Rydberg blockade on a king's graph with vacancies (16 atoms), at detuning Δ = 2

16 atoms sit on a square grid of spacing 1 (dots are empty):
  1  2  .  .  3
  4  5  .  6  7
  .  8  9 10 11
 12 13 14 15 16
A radius of 1.6 blockades 35 pairs. No such pair may be doubly excited. In units of half the Rabi frequency, H = −Σ σˣᵢ − Δk on the allowed configurations, where k counts excited atoms and Δ = 2. Bound the lowest energy E₀.

Bounds, including those on Hψ/ψ, ⟨k⟩ and the cliques' levels, are rounded outwards (lower ones down, upper ones up). Widths come from the printed bounds.

Keeping the blockade only inside the cliques {1,2,4,5}, {3,6,7}, {8,9,13,14}, {10,11,15,16}, {12} enlarges the space, which can only lower the energy. Each clique is then a superatom whose drive grows as √size, with lowest level −(2 + √(4 + 4×4))/2 > −3.237, −(2 + √(4 + 4×3))/2 = −3 and −(2 + √(4 + 4×1))/2 > −2.415, so E₀ ≥ −3×3.237 − 3 − 2.415 = −15.126.

Off-diagonal elements are ≤ 0, so E₀ ≥ min Hψ/ψ for any ψ > 0 (Barta). The N(k) configurations with k excitations leave at most F(k) atoms free to be excited. Take ψ = 1ᵏ. Then Hψ/ψ (last column) is lowest for an excited set that leaves the most free:
k | N | such a set | its free atoms | F | −k − 2k − F ≥
0 | 1 | {} | {1…16} | 16 | −16
1 | 16 | {3} | {1,2,4,5,8…16} | 13 | −16
2 | 85 | {3,12} | {1,2,4,5,9,10,11,14,15,16} | 10 | −16
3 | 181 | {12,14,16} | {1…7} | 7 | −16
4 | 144 | {3,11,12,14} | {1,2,4,5} | 4 | −16
5 | 25 | {1,3,9,11,12} | {} | 0 | −15
So this ψ gives E₀ ≥ −16.00. From above, ψ = 1.2ᵏ weights the rows by N×1.44ᵏ ≈ 1, 23.0, 176, 540, 619, 155. The unrounded weights give ⟨k⟩ ≥ 3.464, so E₀ ≤ −(2 + 2/1.2)⟨k⟩ ≤ −12.70.

Now let ψ be any function of k. Barta gives E₀ ≥ −15.73 if every ratio r(k) = ψ(k+1)/ψ(k) has F(k)r(k) ≤ 15.73 − 2k − k/r(k−1). Rounding each down:
  r(0) = 15.73/16 → 0.983
  r(1) = (15.73 − 2 − 1/0.983)/13 → 0.977
  r(2) = (15.73 − 4 − 2/0.977)/10 → 0.968
  r(3) = (15.73 − 6 − 3/0.968)/7 → 0.947
  r(4) = (15.73 − 8 − 4/0.947)/4 → 0.876
and finally 15.73 − 10 − 5/0.876 ≈ 0.022 ≥ 0. This is a tridiagonal eigenproblem with squared off-diagonals (k+1)F(k) = 16, 26, 30, 28, 20. Rayleigh's upper bound replaces F(k) by its mean (k+1)N(k+1)/N(k), giving 16, 2²×85/16 ≈ 21.3, 3²×181/85 ≈ 19.2, 4²×144/181 ≈ 12.7, 5²×25/144 ≈ 4.34.

Or each excited atom brings its own factor:
atoms | neighbours | factor | true occupation ≈
3 | 3: {6,7} | 1.14 | 0.45
12 | 12: {8,13} | 1.67 | 0.83
1, 2 | 1: {2,4,5} | 0.81 | 0.20
16 | 16: {10,11,15} | 1.29 | 0.66
4 | 4: {1,2,5,8} | 0.81 | 0.20
7 | 7: {3,6,10,11} | 0.96 | 0.20
13 | 13: {8,9,12,14} | 0.47 | 0.01
5 | 5: {1,2,4,8,9} | 0.81 | 0.12
6 | 6: {3,7,9,10,11} | 0.96 | 0.12
11 | 11: {6,7,10,15,16} | 1.06 | 0.13
14 | 14: {8,9,10,13,15} | 1.18 | 0.60
15 | 15: {9,10,11,14,16} | 0.48 | 0.01
8 | 8: {4,5,9,12,13,14} | 0.47 | 0.003
9 | 9: {5,6,8,10,13,14,15} | 1.18 | 0.16
10 | 10: {6,7,9,11,14,15,16} | 0.45 | 0.003
Of the 452 configurations, none is worse than the first of these three:
  none excited, all free: −4×0.81 − 1.14 − 2×0.96 − 2×0.47 − 2×1.18 − 0.45 − 1.06 − 1.67 − 0.48 − 1.29 ≥ −14.550
  {1} excited, {3,6…16} free: −2 − 1/0.81 − 1.14 − 2×0.96 − 2×0.47 − 2×1.18 − 0.45 − 1.06 − 1.67 − 0.48 − 1.29 ≥ −14.545
  {12} excited, {1…7,9,10,11,14,15,16} free: −2 − 1/1.67 − 4×0.81 − 1.14 − 2×0.96 − 2×1.18 − 0.45 − 1.06 − 0.48 − 1.29 ≥ −14.539
So E₀ ≥ −14.550, against −16.00 with one factor.

Barta's and Rayleigh's bounds, each optimized separately, with parameters counted after symmetry and widths relative to the 3.7433 that driving provably gains below −10:
  ψ(k), from the two tridiagonal eigenvalues (5 parameters): [−15.7229, −12.8092], 78%
  a factor per excited atom (15 parameters): [−14.5091, −13.7015], 22%
  × a function of k (19 parameters): [−14.4013, −13.7035], 19%
  × a factor per free atom (30 parameters, 0.2 s): [−13.9006, −13.7393], 4.3%
  × pair factors at distance 2 in the blockade graph (57 parameters, 0.3 s): [−13.8450, −13.7405], 2.8%
  eigenvector (all 452 configurations): [−13.7434, −13.7433]

Elsewhere ψ(k) gives [−3.45, −3.18] at Δ = −4, [−9.22, −7.44] at Δ = 0 and [−100.99, −100.21] at Δ = 20. For large Δ the ends approach −5Δ − 20/Δ and −5Δ − 4.34/Δ.